Two unequal rooms joined by one door

The hard box 0 < x < 15, 0 < y < 9 has a thin hard wall at x = 9, open for 0 < y < 5. Bound the lowest levels of the continuum −∇².

Bounds, including those on the lowest level's shift, are rounded outwards (lower ones down, upper ones up). Gaps, percentages and the shift come from the printed numbers.

Without the wall, the first levels are 34π²/2025 = 0.1657 and 61π²/2025 = 0.2973. With the door shut, the first is 2π²/81 = 0.243694. At energy E, the mode sin qy with q = mπ/9 has κ = √(q² − E), and with unit value at the wall and zero at both ends, its slope drops there by D = κ(coth 9κ + coth 6κ).

Weinstein's method lowers the levels by relaxing ψ = 0 on the wall to the single condition ∫gψ dy = 0. Take g = 6 on (5, 5.25) and 1 on (5.25, 9), so that G = ∫g sin qy dy = [6 cos(5q) − 5 cos(21q/4) − cos(9q)]/q. At E = 0.217:

m | κ | D | G | G²/D ≤
1 | 0.30847i | −0.8951 | 3.587 | −14.37
2 | 0.5200 | 1.042 | −3.306 | 10.49
3 | 0.9379 | 1.876 | 0.444 | 0.11
4 | 1.3163 | 2.633 | 0.785 | 0.24
5 | 1.682 | 3.364 | 0.707 | 0.15
6 | 2.042 | 4.084 | −1.910 | 0.90
7 | 2.3986 | 4.797 | 0.740 | 0.12
8 | 2.7534 | 5.507 | 0.910 | 0.16
9 | 3.107 | 6.214 | −0.466 | 0.04
10 | 3.4594 | 6.919 | −1.228 | 0.22

The later terms add at most 1.53, for a total of at most −0.41. A negative total means that the constraint removes the one level below E, so λ₁ ≥ 0.217. From above, let ψ solve −∇²ψ = Eψ in each room. Across the door it is piecewise linear, with 0 at the ends and 3 at 2.5 and 2 at 4.5. Its transform is F = [17/10 sin(5q/2) + 7/2 sin(9q/2) − 4 sin(5q)]/q². At E = 0.223:

m | κ | D | F | F²D ≤
1 | 0.31805i | −1.221 | 7.083 | −61.25
2 | 0.51419 | 1.0306 | 6.2420 | 40.16
3 | 0.9347 | 1.869 | 0.7424 | 1.04
4 | 1.314 | 2.628 | −1.617 | 6.88
5 | 1.680 | 3.360 | −0.219 | 0.17
6 | 2.0405 | 4.081 | 0.454 | 0.85
7 | 2.3974 | 4.795 | −0.407 | 0.80
8 | 2.7523 | 5.505 | −0.365 | 0.74
9 | 3.106 | 6.212 | 0.527 | 1.73
10 | 3.4586 | 6.917 | 0.413 | 1.18

The later terms add at most 4.76, for a total of at most −2.94. This has the sign of ∫|∇ψ|² − Eψ², so λ₁ ≤ 0.223. With several functions of each kind the sums become matrices, whose negative eigenvalues count the levels. The first row below starts afresh, with a constant g on each piece of wall and a single hat function in each door, and later rows subdivide these, most finely near the wall's tips.

functions g, ψ | λ₁ | λ₂ | λ₃ | λ₄ | λ₁'s gap/shift | time
1, 1 | 0.209 to 0.228 | 0.320 to 0.347 | 0.519 to 0.534 | 0.6037 to 0.6093 | 82% | 80 ms
4, 3 | 0.2197 to 0.2218 | 0.3333 to 0.3365 | 0.5264 to 0.5296 | 0.6060 to 0.6072 | 9.1% | 0.1 s
8, 7 | 0.22031 to 0.22068 | 0.3341 to 0.3347 | 0.5269 to 0.5275 | 0.6064 to 0.6066 | 1.6% | 0.2 s
15, 15 | 0.220442 to 0.220487 | 0.3342 to 0.3344 | 0.5270 to 0.5271 | 0.6064 to 0.6066 | 0.19% | 0.2 s

The shift of λ₁ from the shut room is 0.02320 to 0.02326, and the table divides by the first. That is 30% of what removing the wall would give, with 56% of it open.